Frustrating spins 5/2 on a square pyramid

All 5 sites have spin s = 5/2. H = Σ J Sᵢ·Sⱼ over 8 bonds:
J = 2 on 1–5, 3–5
J = 1 on 1–2, 1–4, 2–3, 3–4
J = x on 2–5, 4–5
As x rises from 0, bound the first point x* at which the ground state's total spin changes.

Bounds are rounded outwards (lower ones down, upper ones up), and the intercepts and slopes of the states' lines are rounded up. Percentages come from the printed bounds.

Write H = A + xB. For x ≤ 0, Lieb–Mattis applies to the sublattices {1,3} and {2,4,5}, of spins 2×5/2 = 5 and 3×5/2 = 15/2, so S = 5/2. Let E be the lowest energy with S = 5/2, and F that of the other 12 sectors. Certified diagonalization (<0.1 s) gives, at x = 0:
S | multiplets | energy ≥ | slope ⟨B⟩ ≤
1/2 | 45 | −47.359 | 7.446
3/2 | 84 | −52.127 | 9.870
5/2 | 111 | −56.941 | 12.321
7/2 | 120 | −52.639 | 12.074
9/2 | 115 | −47.075 | 11.765
11/2 | 100 | −40.219 | 11.410
The 7 sectors left out have energy ≥ −32.027.

Split B into solvable pieces, with S(…) summing spins:
  S₅·S(2,4) ≥ −(5/2)×(5 + 1) = −15
So B ≥ −15. By Weyl, F ≥ −52.639 − 15x while E's state at x = 0 gives E ≤ −56.94 + 12.321x, so x* ≥ 4.301/27.321 ≥ 0.157.

E and F are concave, so they lie above their chords and below their states' lines ⟨A⟩ + x⟨B⟩. The spin holds while one of E's lines is under F's chords, and has changed once one of F's lines is under E's chords. A coarse scan first finds the spin changed at x = 1.5, so start there.
x = 1.5: E ≥ −42.402 with line −39.584 − 1.878x, and F ≥ −43.048 (S = 3/2) with line −41.724 − 0.881x.
  −56.94 + 12.321x minus F's chord is −4.301 at 0 and 4.5895 at 1.5, so x* ≥ 1.5×4.301/8.8905 ≥ 0.72.
  −41.724 − 0.881x minus E's chord is 15.217 at 0 and −0.6435 at 1.5, so x* ≤ 1.5×15.217/15.8605 ≤ 1.44.
x = 1: E ≥ −45.001 with line −55.714 + 10.715x, and F ≥ −44.001 (S = 3/2) with line −47.666 + 3.667x.
  [0, 1] is safe: at worst, at 1, −44.999 < −44.001.
  −55.714 + 10.715x minus F's chord is −0.998 at 1 and 3.4065 at 1.5, so x* ≥ 1 + 0.5×0.998/4.4045 ≥ 1.11.
  −41.724 − 0.881x minus E's chord is 2.396 at 1 and −0.6435 at 1.5, so x* ≤ 1 + 0.5×2.396/3.0395 ≤ 1.40.
x = 1.3: E ≥ −42.544 with line −47.651 + 3.93x, and F ≥ −43.143 (S = 3/2) with line −45.355 + 1.702x.
  −55.714 + 10.715x minus F's chord is −0.998 at 1 and 1.3585 at 1.3, so x* ≥ 1 + 0.3×0.998/2.3565 ≥ 1.127.
  −45.355 + 1.702x minus E's chord is 1.348 at 1 and −0.5984 at 1.3, so x* ≤ 1 + 0.3×1.348/1.9464 ≤ 1.208.
x = 1.15: E ≥ −43.521 with line −53.491 + 8.671x, and F ≥ −43.5 (S = 3/2) with line −46.885 + 2.946x.
  [1, 1.15] is safe: at worst, at 1.15, −43.519 < −43.500.
  −53.491 + 8.671x minus F's chord is −0.01935 at 1.15 and 0.9243 at 1.3, so x* ≥ 1.15 + 0.15×0.01935/0.94365 ≥ 1.1530.
  −46.885 + 2.946x minus E's chord is 0.0239 at 1.15 and −0.5112 at 1.3, so x* ≤ 1.15 + 0.15×0.0239/0.5351 ≤ 1.1567.
x = 1.159: E ≥ −43.4433 with line −53.2592 + 8.4695x, and F ≥ −43.4729 (S = 3/2) with line −46.8196 + 2.8877x.
  −53.2592 + 8.4695x minus F's chord is −0.019275 at 1.15 and 0.0298505 at 1.159, so x* ≥ 1.15 + 0.009×0.019275/0.0491255 ≥ 1.1535.
  −46.8196 + 2.8877x minus E's chord is 0.022255 at 1.15 and −0.0294557 at 1.159, so x* ≤ 1.15 + 0.009×0.022255/0.0517107 ≤ 1.1539.

So 1.1535 ≤ x* ≤ 1.1539. The width is 0.035% of the lower end, and Weyl's bound reached 14% of that end. To first order in x, S = 3/2 would cross at (−52.127 + 56.941)/(12.321 − 9.87) ≈ 1.96. Classical spins start to cant near 1.00. Further diagonalization finds a ground state with S = 3/2 at x = 1.16 and 1.5; S = 3/2 or 5/2 (tied to rounding) at x = 2; S = 5/2 at x = 3; S = 7/2 at x = 5; S = 5/2 at x = 10.